Handy–Bessis bounds for the well x⁴ + x² − x

A particle on the whole line has H = ½p² + V, with V = x⁴ + x² − x and ħ = m = 1. Bound the lowest level, E₀.

Bounds, including derived ones, are rounded outwards (lower ones down, upper ones up). Widths come from the printed numbers.

The lowest state has no node, so μₜ = ∫xᵗψ dx are the moments of a positive measure. For a test function h, (H − E)h = R with
  R = −0.5h″ + (x⁴ + x² − x − E)h.
At E = E₀, ∫Rψ dx = 0. Taking h = xᵗ gives
  μₜ₊₄ + μₜ₊₂ − μₜ₊₁ − Eμₜ − 0.5t(t − 1)μₜ₋₂ = 0
With μ₀ = 1, in terms of E, μ₁, μ₂ and μ₃,
  μ₄ = E + μ₁ − μ₂
  μ₅ = Eμ₁ + μ₂ − μ₃
  μ₆ = 1 − E − μ₁ + μ₂ + Eμ₂ + μ₃
  μ₇ = E + 4μ₁ − Eμ₁ − 2μ₂ + μ₃ + Eμ₃

Their Hankel matrix must be positive. For instance,
  μ₂μ₄ − μ₃² = Eμ₂ + μ₁μ₂ − μ₂² − μ₃² ≥ 0
  μ₄μ₆ − μ₅² = E − E² + μ₁ − 2Eμ₁ − μ₂ + 2Eμ₂ + E²μ₂ + Eμ₃ − μ₁² − E²μ₁² + 2μ₁μ₂ − Eμ₁μ₂ + μ₁μ₃ + 2Eμ₁μ₃ − 2μ₂² − Eμ₂² + μ₂μ₃ − μ₃² ≥ 0
Where that fails, some h has R > 0, which the integral above forbids at E₀. At E = 0.4,
  h = x⁴ − x³ − 4x² + 2x + 6.5
  h″ = 12x² − 6x − 8
  R = x⁸ − x⁷ − 3x⁶ + 3.1x⁴ + 6.4x³ + 0.1x² − 4.3x + 1.4
R is positive, with minimum 0.16 at x ≈ 0.428. As h > 0 too, the local energy E + R/h exceeds E, and E₀ > 0.4 (Barta).
At E = 1.1,
  h = x⁶ − 2x⁵ − 5x⁴ + 7x³ + 14x² − 8.9x − 12.9
  h″ = 30x⁴ − 40x³ − 60x² + 42x + 28
  R = x¹⁰ − 2x⁹ − 4x⁸ + 4x⁷ + 9.9x⁶ + 5.3x⁵ − 15.4x⁴ − 10.6x³ + 10.6x² + 1.69x + 0.19
R is positive, with minimum 0.13 at x ≈ −0.0729. Here h changes sign at x ≈ −0.918 and 1.53. Kept only where h < 0, so that hR < 0, the test function is a trial state of energy below E, so E₀ < 1.1.
The table has the best bounds found as more moments are used, each with an exactly checked h. Diagonalization guides the search for E. The interval's width is relative to the first excitation energy, E₁ − E₀ ≈ 2.20.

moments up to | matrix size | E₀ | width | seconds
x⁴ | 3 | ≥ −0.3 | — | 0.02
x⁶ | 4 | ≥ −0.3 | — | 0.02
x⁸ | 5 | ≥ 0.50 | — | 0.02
x¹⁰ | 6 | [0.57, 1.02] | 0.20 | 0.03
x¹² | 7 | [0.73, 0.90] | 0.077 | 0.04
x¹⁴ | 8 | [0.797, 0.863] | 0.030 | 0.05
x¹⁶ | 9 | [0.798, 0.825] | 0.012 | 0.06
x²⁰ | 11 | [0.8161, 0.8191] | 0.0014 | 0.08
x²⁴ | 13 | [0.81790, 0.81825] | 1.6×10⁻⁴ | 0.1
x²⁸ | 15 | [0.817991, 0.818032] | 1.9×10⁻⁵ | 0.1
x³² | 17 | [0.8179996, 0.8180037] | 1.9×10⁻⁶ | 0.2
x⁴⁰ | 21 | [0.81800216, 0.81800222] | 2.7×10⁻⁸ | 0.3

Any positive factor may multiply both the measure and the test function, which changes the recursion. With moments up to x¹², and factors scaled to the diagonalized state's size:

factor | E₀ | width
exp(−0.4x²) | [0.776, 0.832] | 0.025
exp(−x²) | [0.8157, 0.829] | 0.0060
exp(−2x²) | [0.8159, 0.830] | 0.0064

With the factor exp(−x²),
  R = −0.5h″ + 2xh′ + (x⁴ − x² − x + 1 − E)h
  μₜ₊₄ − μₜ₊₂ − μₜ₊₁ + [(2t + 1) − E]μₜ − 0.5t(t − 1)μₜ₋₂ = 0
At E = 0.78,
  h = x⁶ − 2x⁵ − 5x⁴ + x³ + 9x² + 20x + 41.3
  h′ = 6x⁵ − 10x⁴ − 20x³ + 3x² + 18x + 20
  h″ = 30x⁴ − 40x³ − 60x² + 6x + 18
  R = x¹⁰ − 2x⁹ − 6x⁸ + 2x⁷ + 28.22x⁶ + 3.56x⁵ − 24.8x⁴ − 2.78x³ + 6.68x² + 0.1x + 0.086
R is positive, with minimum 0.086 at x ≈ −0.00745. Also h > 0, so E₀ > 0.78.
At E = 0.84,
  h = x⁶ + 10x⁵ + 30x⁴ − 38x² − 110x − 230
  h′ = 6x⁵ + 50x⁴ + 120x³ − 76x − 110
  h″ = 30x⁴ + 200x³ + 360x² − 76
  R = x¹⁰ + 10x⁹ + 29x⁸ − 11x⁷ − 65.84x⁶ − 38.4x⁵ + 37.8x⁴ + 48x³ + 1.92x² − 7.6x + 1.2
R is positive, with minimum 0.18 at x ≈ 0.204. Here h changes sign at x ≈ −1.78 and 1.81, so E₀ < 0.84.

moments up to | E₀ with this factor | width | seconds
x⁴ | ≥ −0.1 | — | 0.01
x⁶ | [0.68, 1.32] | 0.29 | 0.02
x⁸ | [0.68, 0.88] | 0.091 | 0.03
x¹⁰ | [0.789, 0.835] | 0.021 | 0.03
x¹² | [0.8157, 0.829] | 0.0060 | 0.04
x¹⁴ | [0.8159, 0.8191] | 0.0015 | 0.05
x¹⁶ | [0.81751, 0.81818] | 3.0×10⁻⁴ | 0.06
x²⁰ | [0.817976, 0.818019] | 2.0×10⁻⁵ | 0.09
x²⁴ | [0.81800171, 0.8180043] | 1.2×10⁻⁶ | 0.1
x²⁸ | [0.81800208, 0.81800223] | 6.8×10⁻⁸ | 0.1

Together, these bounds put E₀ in [0.81800216, 0.81800222].

Perturbation theory about the oscillator 2x², whose lowest state is exp(−x²), multiplies that state by 1 + h₁ + h₂ + …, with
  h₁ = (8x + x² − 2x⁴)/16
  h₂ = (−48x + 222x² − 16x³ + 21x⁴ − 96x⁵ + 4x⁶ + 12x⁸)/1536
Its partial sums, of the terms as rounded, compare with the best bounds on E₀ as follows.

order | energy term | sum | (sum − nearer bound)/(E₁ − E₀)
0 and 1 | 0.9375 | 0.9375 | 0.054
2 | −37/256 ≈ −0.1445 | 0.7930 | −0.011
3 | 201/4096 ≈ 0.0491 | 0.8421 | 0.011
4 | ≈ −0.0591 | 0.7830 | −0.016
5 | ≈ 0.0955 | 0.8785 | 0.027
6 | ≈ −0.1860 | 0.6925 | −0.057

Let E* be the lowest level for V = x⁴ + 0.5x² − x. With test functions exp(−x²) h,
  R = −0.5h″ + 2xh′ + (x⁴ − 1.5x² − x + 1 − E)h
  μₜ₊₄ − 1.5μₜ₊₂ − μₜ₊₁ + [(2t + 1) − E]μₜ − 0.5t(t − 1)μₜ₋₂ = 0
  μ₄ = −1 + E + μ₁ + 1.5μ₂
  μ₅ = −3μ₁ + Eμ₁ + μ₂ + 1.5μ₃
  μ₆ = −0.5 + 1.5E + 1.5μ₁ − 2.75μ₂ + Eμ₂ + μ₃
At E = 0.6,
  h = x⁶ − 2x⁵ − 10x⁴ + 10x³ + 40x² + 60x + 104
  h′ = 6x⁵ − 10x⁴ − 40x³ + 30x² + 80x + 60
  h″ = 30x⁴ − 40x³ − 120x² + 60x + 80
  R = x¹⁰ − 2x⁹ − 11.5x⁸ + 12x⁷ + 69.4x⁶ + 34.2x⁵ − 65x⁴ − 46x³ + 20x² + 10x + 1.6
R is positive, with minimum 0.64 at x ≈ −0.179. Also h > 0, so E* > 0.6.
At E = 0.8,
  h = x⁴ − 1.5x² − 3x − 5.4
  h′ = 4x³ − 3x − 3
  h″ = 12x² − 3
  R = x⁸ − 3x⁶ − 4x⁵ + 5.05x⁴ + 6x³ − 1.2x² − 1.2x + 0.42
R is positive, with minimum 0.14 at x ≈ 0.296. Here h changes sign at x ≈ −1.43 and 2.06, so E* < 0.8.
Moments up to x²⁸ put E* in [0.67343577, 0.67343605], and E* − E₀ in [−0.14456645, −0.14456611].